One hole at infinite repulsion on a graph of six sites and nine bonds

Five electrons, at most one to a site, move with the hopping T for each spin, whose one-particle matrix is also called T. For this Hamiltonian H, enclose the lowest eigenvalue E₀, and compare it with the fully polarized states, for
  (a) T = (2c₁†c₂ + 2c₁†c₃ + 3c₁†c₄ + 2c₂†c₃ + 3c₂†c₄ + 3c₃†c₄ + 2c₄†c₅ + 2c₄†c₆ + 2c₅†c₆ + h.c.)
  (b) T = (c₁†c₂ + c₁†c₃ + 2c₁†c₄ + c₂†c₃ + 2c₂†c₄ + 2c₃†c₄ + 2c₄†c₅ + 2c₄†c₆ + 2c₅†c₆ + h.c.)
  (c) T = (c₁†c₂ + c₁†c₃ + c₁†c₄ + c₂†c₃ + c₂†c₄ + c₃†c₄ + c₄†c₅ + c₄†c₆ + c₅†c₆ + h.c.)
  (d) T = (c₁†c₂ + c₁†c₃ + 3c₁†c₄ + c₂†c₃ + 3c₂†c₄ + c₃†c₄ + c₄†c₅ + c₄†c₆ + 3c₅†c₆ + h.c.)

Bounds are rounded outwards (lower ones down, upper ones up). Percentages come from the rounded numbers as printed.

(a) Split a state by the hole's site. Each hop maps one part unitarily onto another, so by Cauchy–Schwarz the energy is at least that of one particle whose amplitudes are the parts' norms, with every hopping negative (Nagaoka). For a positive vector, the least ratio of image to vector bounds that matrix from below. The negative hoppings map (17, 17, 17, 23, 8, 8) to (−137, −137, −137, −185, −62, −62), so E₀ ≥ −137/17 ≥ −8.0589.

Among polarized electrons the hole moves with −T. Here −T already has only negative hoppings, so a polarized state is a ground state. The amplitudes (7, 7, 7, 9, 3, 3) go to (−55, −55, −55, −75, −24, −24), and ⟨H⟩ = −1974/246 = −329/41 ≤ −8.0243.

Hence −8.0589 ≤ E₀ ≤ −8.0243, a gap of 0.43% of the trial energy's depth below the spectrum's mean (at 0). Numerically (uncertified) E₀ ≈ −8.0288, so the lower bound has 87% of the slack.

(b) The negative hoppings map (5, 5, 5, 9, 5, 5) to (−28, −28, −28, −50, −28, −28), so E₀ ≥ −28/5 = −5.6.

Here −T already has only negative hoppings, so a polarized state is a ground state. The amplitudes (4, 4, 4, 7, 4, 4) go to (−22, −22, −22, −40, −22, −22), and ⟨H⟩ = −720/129 = −240/43 ≤ −5.5813.

Hence −5.6 ≤ E₀ ≤ −5.5813, a gap of 0.34% of the trial energy's depth below the spectrum's mean (at 0). Numerically E₀ ≈ −5.5826, so the lower bound has 93% of the slack.

(c) The negative hoppings map (20, 20, 20, 25, 11, 11) to (−65, −65, −65, −82, −36, −36), so E₀ ≥ −3.28.

Here −T already has only negative hoppings, so a polarized state is a ground state. The amplitudes (4, 4, 4, 5, 2, 2) go to (−13, −13, −13, −16, −7, −7), and ⟨H⟩ = −264/81 = −88/27 ≤ −3.2592.

Hence −3.28 ≤ E₀ ≤ −3.2592, a gap of 0.64% of the trial energy's depth below the spectrum's mean (at 0). Numerically E₀ ≈ −3.2618, so the lower bound has 88% of the slack.

(d) The negative hoppings map (17, 17, 10, 23, 9, 9) to (−96, −96, −57, −130, −50, −50), so E₀ ≥ −57/10 = −5.7.

Here −T already has only negative hoppings, so a polarized state is a ground state. The amplitudes (5, 5, 3, 7, 3, 3) go to (−29, −29, −17, −39, −16, −16), and ⟨H⟩ = −710/126 = −355/63 ≤ −5.6349.

Hence −5.7 ≤ E₀ ≤ −5.6349, a gap of 1.2% of the trial energy's depth below the spectrum's mean (at 0). Numerically E₀ ≈ −5.6425, so the lower bound has 88% of the slack.